Quantum free energy of two trapped particles with a quartic bond at T = 1

With ħ and Boltzmann's constant 1, H = (p_x² + p_y²)/2 + V on the whole plane, and V = (1/2)x² + 2y² + (1/2)(x − y)⁴. Bound F = −T ln Z, where Z = tr e^(−H/T).

Bounds are rounded outwards (lower ones down, upper ones up), and the gaps between them come from the printed numbers, unless stated otherwise.

Expanded, V = (1/2)x⁴ − 2x³y + 3x²y² − 2xy³ + (1/2)y⁴ + (1/2)x² + 2y².

Take a Gaussian state centred at 0 with covariances [3/7, 1/7; 1/7, 2/7] in position and [5/4, −1/4; −1/4, 3/2] in momentum. By Wick, ⟨x⁴⟩ = 27/49, ⟨x³y⟩ = 9/49, ⟨x²y²⟩ = 8/49, ⟨xy³⟩ = 6/49, ⟨y⁴⟩ = 12/49, ⟨x²⟩ = 3/7 and ⟨y²⟩ = 2/7, so ⟨H⟩ = 11/8 + 27/98 − 18/49 + 24/49 − 12/49 + 6/49 + 3/14 + 4/7 = 955/392. The covariances' product has eigenvalues (n + ½)² = (25 − 3√5)/56, (25 + 3√5)/56, and those Bose occupations give the entropy S = Σ[(n + 1)ln(n + 1) − n ln n] ≈ 0.8922. Any state has ⟨H⟩ − TS ≥ F (Gibbs–Bogoliubov), so F ≤ 1.5441.

Oscillator states |n,m⟩ of frequencies 2 and 5/2 have ⟨H⟩ = (3/16)n² + (3/5)nm + (3/25)m² + (139/80)n + (247/100)m + 1563/800, whose lowest values are 1.954, 3.879, 4.544, 6.179, 7.069, 7.374. By Peierls's inequality their Boltzmann factors sum to at most Z, so all those with n, m ≤ 17 together give F ≤ 1.7324.

From below, V = (7/6)x² − (4/3)xy + (8/3)y² − 2/9 + P with P = (1/2)(x² − 2xy + y² − 2/3)² ≥ 0. Dropping P lowers every level, and leaves a harmonic well with floor −2/9, Hessian [7/3, −4/3; −4/3, 16/3] and ω² = (23 − √145)/6, (23 + √145)/6. The floor plus Σ T ln(2 sinh(ω/2T)), about −0.2222 + 0.3761 + 1.1149, gives F ≥ 1.2688.

Golden–Thompson, tr e^(A+B) ≤ tr e^A e^B, puts F above its classical value: Z ≤ (T/2π) ∫e^(−V/T). The first factor is 0.159155, and interval arithmetic puts the integral at most 2.0359, so F ≥ 1.1269.

Jensen's inequality for paths about their centroid (Feynman–Hibbs) smears V with variance 1/(12T) = 1/12 into (1/2)x⁴ − 2x³y + 3x²y² − 2xy³ + (1/2)y⁴ + x² − xy + (5/2)y² + 1/4. The same formula then bounds Z from below, with an integral of at least 1.3364, so F ≤ 1.5479.

Another split, picked for its gap in a larger basis, is V = (7/2)x² − 6xy + 5y² − 9/2 + P with P = (1/2)(x² − 2xy + y² − 3)². Now keep P, and let Π project on the harmonic well's states of few quanta. The levels of ΠHΠ bound F from above. Replacing P by the smaller PΠ(ΠPΠ)⁻¹ΠP (Bazley–Fox) bounds it from below, and changes only finitely many harmonic levels, so the rest sum exactly. Gaps are relative to the estimated mean energy above V's minimum, Δ ≈ 2.49.
quanta | states | F ≥ | F ≤ | gap/Δ | time
1 | 3 | 0.458 | 1.720 | 51% | <0.01 s
2 | 6 | 1.171 | 1.575 | 16% | <0.01 s
4 | 15 | 1.499 | 1.524 | 1.0% | <0.01 s
6 | 28 | 1.5181 | 1.5196 | 0.060% | <0.01 s
8 | 45 | 1.519079 | 1.519172 | 0.0037% | <0.01 s
12 | 91 | 1.5191296 | 1.5191304 | 3.2×10⁻⁵% | 0.02 s
With 15 states the first levels lie in [1.8595, 1.8601], [3.283, 3.286], [4.549, 4.556], [4.719, 4.722], [5.76, 6.10], [6.08, 6.33]. With the first split, 45 states would leave an unrounded gap of 0.031% of Δ. That split's harmonic bound beats the first row's lower bound.

These are the bounds on F over a range of temperatures, with each simple method's parameters chosen anew.
T | harmonic: F ≥ | classical: F ≥ | 91 states | Gaussian: F ≤ | Peierls: F ≤ | Hibbs: F ≤
2 | −0.449 | −0.266 | [−0.020, −0.018] | 0.044 | 0.506 | −0.011
1 | 1.268 | 1.126 | [1.519, 1.520] | 1.545 | 1.733 | 1.548
1/2 | 1.634 | 1.200 | [1.827, 1.828] | 1.842 | 1.941 | 1.971
1/4 | 1.676 | 0.923 | [1.858, 1.859] | 1.872 | 1.954 | 2.595